The mixture A₄B in a one-dimensional trap, with Gaussian forces

Four bosons A of mass 3 and one particle B of mass 1 move in ℝ, each with p²/2m + ½mx² (ħ = ω = 1). A pair at distance r has V = 2 exp(−r²) for AA and V = 8 exp(−r²) for AB. E is the ground-state energy.

Bounds, including those on the pairs' levels, are rounded outwards (lower ones down, upper ones up). The gap and its percentage come from the printed numbers.

The total mass is 12 + 1 = 13. Post's identity makes H − 1/2 a sum of pair terms ½wp² + ½kr² + V, with k = mm′/13 and w = (m + m′)²/(13mm′). Bazley's projection certifies their levels.
pair | number | k | w | √(wk) | first order | level ≥
AA | 6 | 9/13 | 4/13 | 0.4615 | 0.2308 + 1.5492 | 1.3339
AB | 4 | 3/13 | 16/39 | 0.30769 | 0.1538 + 5.2372 | 1.0255
So E ≥ 0.5 + 6 × 1.3339 + 4 × 1.0255 = 12.6054.

The internal kinetic energy of A₄ can be reshared, since any normalized mix of pᵢ − P/N, pⱼ − P′/N′ and two species' relative momentum is conjugate to r, with P and P′ their total momenta. A share s from N bosons of total mass M gives like pairs w = 4s/M, and n unlike pairs √w = Σ√(s(N − 1)²/Mn) + √((M + M′)²/13MM′n). A gives 0.76 (was 12/13) to AA and 0.24 (was 1/13) to AB (0.30 s to optimize).
pair | w, rounded down | √(wk) | first order | level ≥
AA | 0.76 × 1/3 ≥ 0.25333 | 0.4188 | 0.2094 + 1.5787 | 1.3063
AB | [√(0.24 × 3/16) + √(13/48)]² ≥ 0.53662 | 0.3519 | 0.1760 + 5.0346 | 1.0829
Now E ≥ 0.5 + 6 × 1.3063 + 4 × 1.0829 = 12.6694.

From above take exp(−½Σar²), with a = 0.2 for AA and 0.017 for AB. A pair has ⟨r²⟩ = (1/2)R and ⟨exp(−r²)⟩ = (1 + R)^(−1/2), where R is its resistance in a network of conductances a. Modes within A have stiffness 4 × 0.2 + 1 × 0.017 = 0.817. Energies are rounded up.
pair | R | (1/4)a(1/m + 1/m′) | (1/4)kR | ⟨V⟩ | all such pairs
AA | 2/0.817 ≈ 2.448 | 0.0334 | 0.4237 | 1.0771 | 9.2052
AB | (3/4)/0.817 + 1/0.06800 ≈ 15.624 | 0.0057 | 0.9014 | 1.9622 | 11.4772
With the centre of mass, E ≤ 21.1824.

So 12.6694 ≤ E ≤ 21.1824. The gap 8.5130 is 60% of the trial state's Σ|⟨V⟩| = 14.3, and resharing gained little. Gaussians of the unrounded widths overshoot the reshared levels by totals of 1.3222 for AA and 7.1572 for AB, leaving 0.0336 for the trial state's extra kinetic energy and rounding.

Changing only AB gives:
V for AB | A's share to AB | Post | reshared | upper
−8 exp(−r²) | 0.61 | −18.641 | −17.819 | −13.980
4 exp(−r²) | 0.2 | 12.135 | 12.178 | 16.870
16 exp(−r²) | 0.26 | 13.057 | 13.140 | 28.037